Bosons with density-assisted hopping on the chain with third neighbours at filling 1

Each site of the infinite chain with third neighbours (short bonds join i to i + 1, and long bonds i to i + 3) holds any number of bosons, n = b†b. A site has 2 short bonds and 2 long bonds.
H = −Σ_short K_ij − ½ Σ_long K_ij + Σ u_i, with K_ij = b_i†b_j + (1/3)b_i†(n_i + n_j)b_j + h.c. and u = 5n(n − 1).
Bound e, the lowest energy per site at mean density ⟨n⟩ = 1.

Bounds and percentage ranges are rounded outwards (lower ends down, upper ends up). Gaps and other percentages come from the printed numbers.

Anderson's bound writes H as a sum of overlapping cluster Hamiltonians h, each at least its lowest level. Single bonds need no chemical potential here. Each h conserves N = Σ n, so small N can be diagonalized (levels at or near the minimum are rounded down, to certified floors). For the tail of large N, h is bounded by a sum of one-site floors, since K_ij ≤ κ_i + κ_j with κ = (2/3)n + (2/3)n².
A short bond has h = −K₁₂ + (1/3)(u₁ + u₂). On |1, 1⟩, |2, 0⟩ (symmetrized) it is [0, −8/3; −8/3, 10/3]. For N = 0…3 the lowest levels are 0, −1, −1.478, −0.774. For whole n the floor is n² − (7/3)n ≥ 0.7n − 31/15 on each end, so h ≥ 0.7N − 62/15, which is at least −1.3334 from N = 4 on.
A long bond has 1/2 times the h of a short bond.
So e ≥ −1.478 − 0.739 ≥ −2.217.

For the star of bonds around a site, let h be 0.57u − 0.62n at the centre, plus the mean of 0.3u + 0.08n − K over its 2 short neighbours, plus the mean of 0.13u + 0.19n − 0.5K over its 2 long neighbours. For N = 0…8 the lowest levels are 0, −1.143, −1.643, −1.929, −2.067, −2.0767, −1.918, −1.596, −1.122, and none is below −0.496 from there to N = 12. For whole n the floor is 1.85n² − 4.47n ≥ n − 3.62 on the centre, (5/12)n² − (313/300)n ≥ n − 2.42 on each of 2 tips and (19/120)n² − (119/300)n ≥ n − 229/75 on each of 2 tips, so h ≥ N − 437/30, which is at least −1.5667 from N = 13 on. The stars add up to H with u replaced by u − 0.35n, so e ≥ 0.35 − 2.0767 ≥ −1.727.

Trial states bound e from above. The best Gutzwiller product of one-site states that was found has probabilities P(0), P(1), … ≈ 0.197, 0.621, 0.167, 0.014, 0.001, <0.001, … with |⟨b⟩| = 0.90. From its unrounded amplitudes, on-site energy 2.13 and hopping −3.554 give e ≤ −1.424. Products of clusters of 2 sites, holding 1/2 of the short bonds, give −1.453. Matrix-product states of bond dimension 2, 4, 8 and 12 give −1.519, −1.543, −1.550 and −1.552.

In the table, a cluster's bonds first have equal weights within a class, each with its share of its ends. Then each u, n and bond gets its own weight. The chemical potential is optimized for every entry. Sectors up to the listed N are certified one by one, on symmetric states, which hold the lowest level by Perron–Frobenius. Two 4-rings on one bond include any other bond among their sites. A double star is a bond and every bond that touches it. An asterisk means that the tail's floor is reached, so a higher N could do better. Gaps from the reweighted bounds to −1.552 are relative to T = 3.47, the size of the hopping energy in the matrix-product state.
clusters | sites | N ≤ | states in the largest sector | e ≥ (equal) | e ≥ (reweighted) | gap | seconds
bonds | 2, 2 | 24 | 13 | −2.217 | −2.217 | 19% | 0.2
4-rings | 4, 4 | 8 | 85 | −1.826 | −1.825 | 7.9% | 0.2
4 consecutive sites | 4 | 8 | 85 | −1.827 | −1.825 | 7.9% | 0.1
stars | 5 | 12 | 588 | −1.738 | −1.727 | 5.0% | 0.7
5 consecutive sites | 5 | 10 | 511 | −1.740 | −1.739 | 5.4% | 0.4
two 4-rings on one bond | 6, 6 | 15 | 15504 | −1.706 | −1.696 | 4.1% | 35
6 consecutive sites | 6 | 15 | 7752 | −1.696 | −1.688 | 3.9% | 3
7 consecutive sites | 7 | 17 | 50556 | −1.664 | −1.654 | 2.9% | 16
double stars | 8, 8 | 19 | 108966 | −1.671 | −1.641* | 2.6% | 100
8 consecutive sites | 8 | 15 | 85272 | −1.716* | −1.709* | 4.5% | 29

For the double stars, leaving the weights of n, of u or of the bonds unoptimized gives −1.647, −1.664 or −1.665. With all weights free, also making equivalent sites agree on every P(n) up to n = 4 gives −1.640. Thus −1.640 ≤ e ≤ −1.552, and the Gutzwiller bound is too high by 3.6% to 6.3% of T.

With the hopping scaled by s, using reweighted 6 consecutive sites:
s | e ≥ | Gutzwiller e ≤ | its largest |⟨b⟩|
1/4 | −0.072 | 0.000 | 0
1/2 | −0.340 | −0.060 | 0.55
3/4 | −0.899 | −0.611 | 0.81
5/4 | −2.599 | −2.364 | 0.93
As e is concave in s, the true hopping energy at s = 1 is at least (−2.599 + 1.552)/0.25 = −4.188 and at most (−1.552 + 0.899)/0.25 = −2.612.